Casimir inequalities for the spin-(1, ½, ½, ½, 1) Heisenberg chain of linked pentagons

Each cell n ∈ ℤ has spins aₙ, bₙ, cₙ, dₙ and fₙ of lengths 1, ½, ½, ½ and 1 (ħ = 1), and

H = Σₙ [2 (aₙ·bₙ + bₙ·dₙ + dₙ·fₙ + aₙ·cₙ + cₙ·fₙ) + 3 fₙ·aₙ₊₁].

Bound the ground-state energy per cell, e, in exact rationals by adding angular momenta.

Bounds and percentage ranges are rounded outwards (lower ends down, upper ends up), but a fraction's decimal after ≈ is rounded to the nearest. The gap and percentages come from the printed bounds.

Averaged over n, let x = ⟨aₙ·bₙ + dₙ·fₙ⟩/2, y = ⟨bₙ·dₙ⟩, z = ⟨aₙ·cₙ + cₙ·fₙ⟩/2 and u = ⟨fₙ·aₙ₊₁⟩, so that e = 4x + 2y + 4z + 3u. A block here is two groups of spins, with one coupling inside each and one between them. The pairs in a group of total length A add up to [A(A + 1) − Σs(s + 1)]/2, and groups of lengths A ≥ B have a scalar product in [−B(A + 1), AB]. A block's lowest level, averaged over its images under the lattice's symmetries, is a linear inequality on the means, and a linear program combines these.

Single bonds give x ≥ −1, y ≥ −3/4, z ≥ −1 and u ≥ −2, so e ≥ −4 − 3/2 − 4 − 6 = −31/2 = −15.5.

Blocks of three spins:
- b₁·(a₁ + d₁) ≥ −½×(3/2 + 1), so x + y ≥ −5/4 (the last optimum had −7/4).
- f₁·(d₁ + a₂) ≥ −1×(3/2 + 1), so x + u ≥ −5/2 (was −3).
- c₁·(a₁ + f₁) ≥ −½×(2 + 1), so z ≥ −3/4 (was −1).
- f₁·(c₁ + a₂) ≥ −1×(3/2 + 1), so z + u ≥ −5/2 (was −3).
Then e = 2(x + y) + 2(x + u) + 3z + (z + u) ≥ −5/2 − 5 − 9/4 − 5/2 = −49/4 = −12.25. An optimal point is x = −3/4, y = −1/2, z = −3/4, u = −7/4.

Blocks of four spins:
- f₁·(c₁ + d₁ + a₂) ≥ −1×(2 + 1), so x + z + u ≥ −3 (was −13/4).
Then e = 2(x + y) + 2(x + z + u) + z + (z + u) ≥ −5/2 − 6 − 3/4 − 5/2 = −47/4 = −11.75. An optimal point is x = −1/2, y = −3/4, z = −3/4, u = −7/4. Such blocks of five or six gain nothing in x, y, z and u alone.

Bring in the uncoupled p = ⟨bₙ·cₙ + cₙ·dₙ⟩/2, q = ⟨dₙ·aₙ₊₁ + fₙ·bₙ₊₁⟩/2 and r = ⟨cₙ·aₙ₊₁ + fₙ·cₙ₊₁⟩/2, which must cancel in the end:
- With b₁ + c₁ of length 0 or 1, 2 (a₁ + d₁)·(b₁ + c₁) + 5 b₁·c₁ is at least 0 − 15/4 = −15/4 or −5 + 5/4 = −15/4, so 2x + 2y + 2z + 7p ≥ −15/4.
- With c₁ + d₁ + a₂ of length 0, 1 or 2, 2 f₁·(c₁ + d₁ + a₂) + c₁·d₁ + c₁·a₂ + d₁·a₂ is at least 0 − 7/4 = −7/4, −4 − 3/4 = −19/4 or −6 + 5/4 = −19/4, so 2x + 2z + 2u + p + q + r ≥ −19/4.
- With b₁ + d₁ of length 0 or 1, −2 c₁·(b₁ + d₁) + b₁·d₁ is at least 0 − 3/4 = −3/4 or −1 + 1/4 = −3/4, so y − 4p ≥ −3/4.
- With c₁ + d₁ of length 0 or 1, −a₂·(c₁ + d₁) + c₁·d₁ is at least 0 − 3/4 = −3/4 or −1 + 1/4 = −3/4, so p − q − r ≥ −3/4.
Then e = (5/7)(x + y) + (1/7)(2x + 2y + 2z + 7p) + (3/2)(2x + 2z + 2u + p + q + r) + (y − 4p) + (5/7)z + (3/2)(p − q − r) ≥ −25/28 − 15/28 − 57/8 − 3/4 − 15/28 − 9/8 = −307/28 ≈ −10.9643. An optimal point is x = −9/14, y = −17/28, z = −3/4, u = −39/28, p = 1/28, q = 2/7, r = 1/2.

Bring in the uncoupled t = ⟨aₙ·dₙ + bₙ·fₙ⟩/2, which must cancel in the end:
- With b₁ + d₁ of length 0 or 1, (a₁ + f₁)·(b₁ + d₁) + 3 b₁·d₁ is at least 0 − 9/4 = −9/4 or −3 + 3/4 = −9/4, so 2x + 3y + 2t ≥ −9/4.
- With a₁ + c₁ of length ½ or 3/2, −3 d₁·(a₁ + c₁) + a₁·c₁ is at least −3/4 − 1 = −7/4 or −9/4 + 1/2 = −7/4, so z − 3p − 3t ≥ −7/4.
Then e = (1/2)(2x + 3y + 2t) + (3/2)(2x + 2z + 2u + p + q + r) + (1/2)(y − 4p) + (2/3)z + (1/3)(z − 3p − 3t) + (3/2)(p − q − r) ≥ −9/8 − 57/8 − 3/8 − 1/2 − 7/12 − 9/8 = −65/6 ≈ −10.8333. An optimal point is x = −1/3, y = −3/4, z = −3/4, u = −5/3, p = 0, q = 1/4, r = 1/2, t = 1/3.

All two-group blocks of up to six among seven consecutive spins (ordered a₁, b₁, c₁, d₁, f₁, a₂, …), with 18 unknowns, give e ≥ −10.7975 from 12 inequalities, a separate certificate that is not printed. The uncoupled p, q, r and t were picked with hindsight, by trying subsets of the means in this program's certificate.

From above, take products of blocks in which two groups at full length are coupled to their least total spin. The projection theorem gives the moments, and a bond between blocks has their product. Periods of 1 and 2 cells were searched.
- Single spins, repeated every two cells: point a₁, f₁, b₂, c₂, d₂ up and b₁, c₁, d₁, a₂, f₂ down. Then x = −1/2, y = 1/4, z = −1/2 and u = −1, so e ≤ −13/2 = −6.5.
- Pairs, repeated every cell: couple b₁ with d₁ to a singlet, so that ⟨b₁·d₁⟩ = −3/4; couple f₁ with a₂ to a singlet, so that ⟨f₁·a₂⟩ = −2; point c₁ up. Then x = 0, y = −3/4, z = 0 and u = −2, so e ≤ −15/2 = −7.5.
- Up to five spins, repeated every two cells: couple f₁ + b₂ + c₂ (spin 2) with d₁ + a₂ (spin 3/2) to total spin ½, pointing down, so that, for example, ⟨f₁·a₂⟩ = −3/2, ⟨d₁·b₂⟩ = −3/8, ⟨d₁·f₁⟩ = −3/4, ⟨fᶻ₁⟩ = −1/2, ⟨bᶻ₂⟩ = −1/4, ⟨dᶻ₁⟩ = 1/6 and ⟨aᶻ₂⟩ = 1/3; likewise f₂ + b₃ + c₃ with d₂ + a₃, pointing up. Then x = −3/4, y = 1/24, z = (−2×3/4 − 2×1/8)/4 = −7/16 and u = −3/2, so e ≤ −55/6 ≈ −9.1667.

Numerically, locally translation-invariant density matrices on 9 spins certify e ≥ −10.114 (1 s for the best cluster tried), and a matrix-product state of bond dimension 32 certifies e ≤ −9.910 (4 s). The gap between the rational bounds −10.7975 (from all two-group blocks) and −55/6 is 1.63, about 16% of |e| ≈ 9.910. By the numerical bounds, the rational lower bound's own error is 41 to 55% of that gap.

The matrix-product state has x = −0.7834, y = −0.0967, z = −0.5386, u = −1.4764, p = 0.1539, q = 0.4670, r = 0.3608 and t = −0.0056 (uncertified). Its excess over −65/6 is the sum of each inequality's slack times its multiplier:

inequality | slack | multiplier | product
2x + 3y + 2t ≥ −9/4 | 0.3819 | 1/2 | 0.1910
2x + 2z + 2u + p + q + r ≥ −19/4 | 0.1349 | 3/2 | 0.2024
y − 4p ≥ −3/4 | 0.0377 | 1/2 | 0.0189
z ≥ −3/4 | 0.2114 | 2/3 | 0.1409
z − 3p − 3t ≥ −7/4 | 0.7665 | 1/3 | 0.2555
p − q − r ≥ −3/4 | 0.0761 | 3/2 | 0.1142

These products, from the rounded means, add up to 0.9229.

With coupling J on the u bonds, e = 4x + 2y + 4z + Ju. Leaving out the uncoupled pairs, the inequalities above give:

J | optimal x, y, z, u | e ≥
0 to 2 | −1, −1/4, −3/4, −5/4 | −15/2 − (5/4)J
2 to 4 | −1/2, −3/4, −3/4, −7/4 | −13/2 − (7/4)J
4 to 8 | −1/2, −3/4, −1/2, −2 | −11/2 − 2J